Sharing the kinetic energy among the terms of the potential 4r + r²

In the continuum in three dimensions, H = −∇² + V(r) (ħ = 1, mass ½), with V(r) = 4r + r². Bound the lowest level E for ℓ = 1, ℓ = 3 and ℓ = 5 by splitting H into two one-term problems. Errors, in brackets, are relative to the kinetic energy.

Bounds are rounded outwards (lower ones down, upper ones up), and the scaled levels ε are rounded down. Errors come from the printed numbers.

Give each term a share x of T = −∇². The lowest level of a sum is at least the sum of the lowest levels, which by scaling are 4^(2/3) x^(1/3) ε for 4r and √x ε for r². Each ε is the level for coefficients of unit size. It depends on λ, where the centrifugal term is (λ² − ¼)/r². For r², ε = 2 + 2λ. Validated node counts bound ε from below in the other cases. The best shares make ⟨T⟩ equal in the pieces' own ground states. Next, λ²/r² can have its own shares y, so that a piece's kinetic part is proportional to x(−d²/dr² − 1/(4r²)) + yλ²/r², and its own λ is λ√(y/x). The best y make the pieces agree on ⟨1/r²⟩ too. Moments are uncertified, as is a piece's slack, which is its energy in the true state minus its lowest level. Errors are measured from the middle of the true level's interval.

For ℓ = 1, λ = 1.5, and the true level has 10.312006 < E < 10.312007, ⟨T⟩ ≈ 3.96 and ⟨1/r²⟩ ≈ 1.09. With ε = 3.36125 and 5, equal shares give 6.7225 + 3.5355, or E ≥ 10.258 (1.4%), and ⟨T⟩ ≈ 4.48 and 3.54. Shares 0.602 and 0.398 give 7.15165 + 3.15436, or E ≥ 10.3060 (0.15%), with ⟨T⟩ ≈ 3.96 and 3.96, and ⟨1/r²⟩ ≈ 1.11 and 1.06. With both kinds of share:
term | x | y | own λ | ε | level | ⟨1/r²⟩ | share of slack
4r | 0.56 | 0.626 | 1.5859 | 3.44176 | 7.14853 | 1.09 | 45%
r² | 0.44 | 0.374 | 1.3829 | 4.76586 | 3.16131 | 1.09 | 55%
This sums to E ≥ 10.3098 (0.056%), so y removes 63% of the error. The radial function r exp(−½(r/b)²) has ⟨H⟩ ≈ 2.5/b² + 6.01802b + 2.5b². At b = 0.794 that is 3.96551 + 4.77831 + 1.57609, so E ≤ 10.3200 (0.20%). The radial function r exp(−½(r/b)^1.8) has ⟨H⟩ ≈ 1.9748431/b² + 6.752769b + 3.176663b². At b = 0.706 that is 3.962080 + 4.767455 + 1.583363, so E ≤ 10.31290 (0.023%).

For ℓ = 3, λ = 3.5, and the true level has 16.476483 < E < 16.476484, ⟨T⟩ ≈ 6.53 and ⟨1/r²⟩ ≈ 0.421. With ε = 5.05092 and 9, equal shares give 10.1018 + 6.3640, or E ≥ 16.465 (0.18%), and ⟨T⟩ ≈ 6.73 and 6.36. Shares 0.524 and 0.476 give 10.260950 + 6.209348, or E ≥ 16.4702 (0.096%), with ⟨T⟩ ≈ 6.53 and 6.52, and ⟨1/r²⟩ ≈ 0.427 and 0.414. With both kinds of share:
term | x | y | own λ | ε | level | ⟨1/r²⟩
4r | 0.47 | 0.539 | 3.7481 | 5.24025 | 10.26655 | 0.420
r² | 0.53 | 0.461 | 3.2642 | 8.52845 | 6.20881 | 0.421
This sums to E ≥ 16.4753 (0.018%), so y removes 81% of the error. The radial function r³ exp(−½(r/b)^1.9) has ⟨H⟩ ≈ 3.918959/b² + 8.834736b + 5.169914b². At b = 0.775 that is 6.524802 + 6.846920 + 3.105180, so E ≤ 16.47691 (0.0065%).

For ℓ = 5, λ = 5.5, and the true level has 22.191336 < E < 22.191337, ⟨T⟩ ≈ 8.97 and ⟨1/r²⟩ ≈ 0.253. With ε = 6.49301 and 13, equal shares give 12.9860 + 9.1924, or E ≥ 22.178 (0.15%), and ⟨T⟩ ≈ 8.66 and 9.19. Shares 0.474 and 0.526 give 12.75691 + 9.42836, or E ≥ 22.1852 (0.068%), with ⟨T⟩ ≈ 8.97 and 8.96, and ⟨1/r²⟩ ≈ 0.256 and 0.251. With both kinds of share:
term | x | y | own λ | ε | level | ⟨1/r²⟩
4r | 0.42 | 0.484 | 5.9042 | 6.76484 | 12.765778 | 0.253
r² | 0.58 | 0.516 | 5.1877 | 12.3753 | 9.424748 | 0.253
This sums to E ≥ 22.19052 (0.0091%), so y removes 87% of the error. The radial function r⁵ exp(−½(r/b)^1.9) has ⟨H⟩ ≈ 5.56073/b² + 10.807827b + 7.600785b². At b = 0.787 that is 8.978057 + 8.505760 + 4.707691, so E ≤ 22.19151 (0.0019%).